Building a superpotential for the Lennard-Jones (12,4) potential, one function at a time

In the continuum in three dimensions, H = −∇² + V(r) (ħ = 1, mass ½), with V(r) = 1000(1/(2r¹²) − 3/(2r⁴)). Bound the lowest level E with ℓ = 0 and with ℓ = 1 by factorizing H. Errors are relative to the binding energy.

Bounds are rounded outwards (lower ones down, upper ones up). Errors come from the printed numbers, unless stated otherwise.

For ℓ = 0 and any φ(r), let A = d/dr − 1/r + φ. On reduced radial functions H = A†A + L, where L = V + φ′ + 2φ/r − φ², so E ≥ inf L (Barta), as A†A ≥ 0. If the solution of Au = 0 has a finite norm and energy, it gives the upper bound ⟨L⟩. Maximizing inf L is a convex problem. Of 30 candidate terms, each step adds the one that does best and can be rounded and proved in interval arithmetic, with near ties going to the shorter formula. A few of the others, picked by rank, are compared with it, using unrounded and uncertified optima. The tables give each step's bounds, L at a few radii, and the time to round and prove the lower bound. Errors are measured from the middle of the node count's interval.

1. Alone, r e^(−4r²) leaves an error of 17%. Using 1/r⁶ instead would make it about the same, and using e^(−5r) instead would make it about the same. With φ = −129r e^(−4r²), L = 500/r¹² − 1500/r⁴ − 387e^(−4r²) + 1032r²e^(−4r²) − 16641r²e^(−8r²) ≥ −994, tightest at r ≈ 1.0.
2. Adding a constant removes 98% of the error. That gain would be about as large with r/√(0.04 + r²), 99.6% with r e^(−0.25r²) and 15% with 1/r⁶. With φ = −1195r e^(−4r²) + 19.9, L = 500/r¹² − 1500/r⁴ + 39.8/r − 396.01 − 3585e^(−4r²) + 47561r e^(−4r²) + 9560r²e^(−4r²) − 1428025r²e^(−8r²) ≥ −856.3, tightest at r ≈ 0.97 and 1.1.
3. Adding 1/r⁶ removes 46% of the error. That gain would be 2.8% as large with r e^(−0.25r²), under 1% with 1/r² and under 1% with 1/r. With φ = −516r e^(−4r²) + 22.2 − 14.92/r⁶, L = 277.3936/r¹² + 59.68/r⁷ + 662.448/r⁶ − 1500/r⁴ + 44.4/r − 492.84 − 15397.44e^(−4r²)/r⁵ − 1548e^(−4r²) + 22910.4r e^(−4r²) + 4128r²e^(−4r²) − 266256r²e^(−8r²) ≥ −854.7, tightest at r ≈ 0.93 and 1.1.
4. Adding e^(−5r) removes 99% of the error. That gain would be 99% as large with r e^(−5r). With φ = 254r e^(−4r²) + 27.101 − 19.1266/r⁶ − 2192.58e^(−5r), φ′ = 254(1 − 8r²)e^(−4r²) + 114.7596/r⁷ + 10962.9e^(−5r) and L ≥ −852.842, tightest at r ≈ 1.0 and 1.1.

A validated node count gives −852.828435 < E < −852.828434.
step | lower | error | upper | error | L(0.9) | L(0.97) | L(1) | L(1.1) | time
1 | −994 | 17% | u ∉ L² | – | −519 | −969 | −994 | −860 | 30 ms
2 | −856.3 | 0.41% | ∞ | – | −802.6 | −856.1 | −854.7 | −856.3 | 50 ms
3 | −854.7 | 0.22% | −852.768 | 0.0071% | −850.4 | −853.5 | −853.4 | −853.3 | 50 ms
4 | −852.842 | 0.0016% | −852.828417 | 2.1×10⁻⁶% | −852.839 | −852.834 | −852.841 | −852.839 | 0.1 s

Refitting without one term multiplies the final unrounded error by 39 (r e^(−4r²)), 740 (a constant), 260 (1/r⁶) and 140 (e^(−5r)). At step 4 the dual optimum (uncertified), the lowest-energy distribution that these terms can't rule out, puts probabilities 0.0607, 0.6159 and 0.3234 at r ≈ 0.9083, 1.002 and 1.114. Its ⟨r⟩ ≈ 1.03 and ⟨V⟩ ≈ −924 compare with the true 1.03 and −923.

For ℓ = 1, L = V + φ′ + 4φ/r − φ².

1. Alone, a constant leaves an error of 17%. Using r/√(25 + r²) instead would make it about the same, and using r/(25 + r²) instead would make it about the same. With φ = 2, L = 500/r¹² − 1500/r⁴ + 8/r − 4 ≥ −997, tightest at r ≈ 1.0.
2. Adding r e^(−4r²) removes 98% of the error. That gain would be 95% as large with e^(−5r). With φ = 20.7 − 1184r e^(−4r²), L = 500/r¹² − 1500/r⁴ + 82.8/r − 428.49 − 5920e^(−4r²) + 49017.6r e^(−4r²) + 9472r²e^(−4r²) − 1401856r²e^(−8r²) ≥ −854.4, tightest at r ≈ 0.97 and 1.1.
3. Adding 1/r⁶ removes 49% of the error. That gain would be 2.5% as large with r e^(−0.25r²). With φ = 23 − 512r e^(−4r²) − 14.8/r⁶, L = 280.96/r¹² + 29.6/r⁷ + 680.8/r⁶ − 1500/r⁴ + 92/r − 529 − 15155.2e^(−4r²)/r⁵ − 2560e^(−4r²) + 23552r e^(−4r²) + 4096r²e^(−4r²) − 262144r²e^(−8r²) ≥ −852.7, tightest at r ≈ 1.1.

A validated node count gives −850.9330 < E < −850.9329.
step | lower | error | upper | error | L(0.9) | L(0.97) | L(1) | L(1.1) | time
1 | −997 | 17% | ∞ | – | −511 | −969 | −996 | −862 | 20 ms
2 | −854.4 | 0.41% | ∞ | – | −797.6 | −854.3 | −853.1 | −854.3 | 40 ms
3 | −852.7 | 0.21% | −850.876 | 0.0067% | −846.3 | −851.8 | −851.7 | −851.3 | 60 ms

At step 3 the dual optimum (uncertified), the lowest-energy distribution that these terms can't rule out, puts probabilities 0.2494 and 0.7506 at r ≈ 0.9420 and 1.061. Its ⟨r⟩ ≈ 1.03 and ⟨V⟩ ≈ −924 compare with the true 1.03 and −923.

These factorizations alone put the excitation energy between 0.1 and 2.0.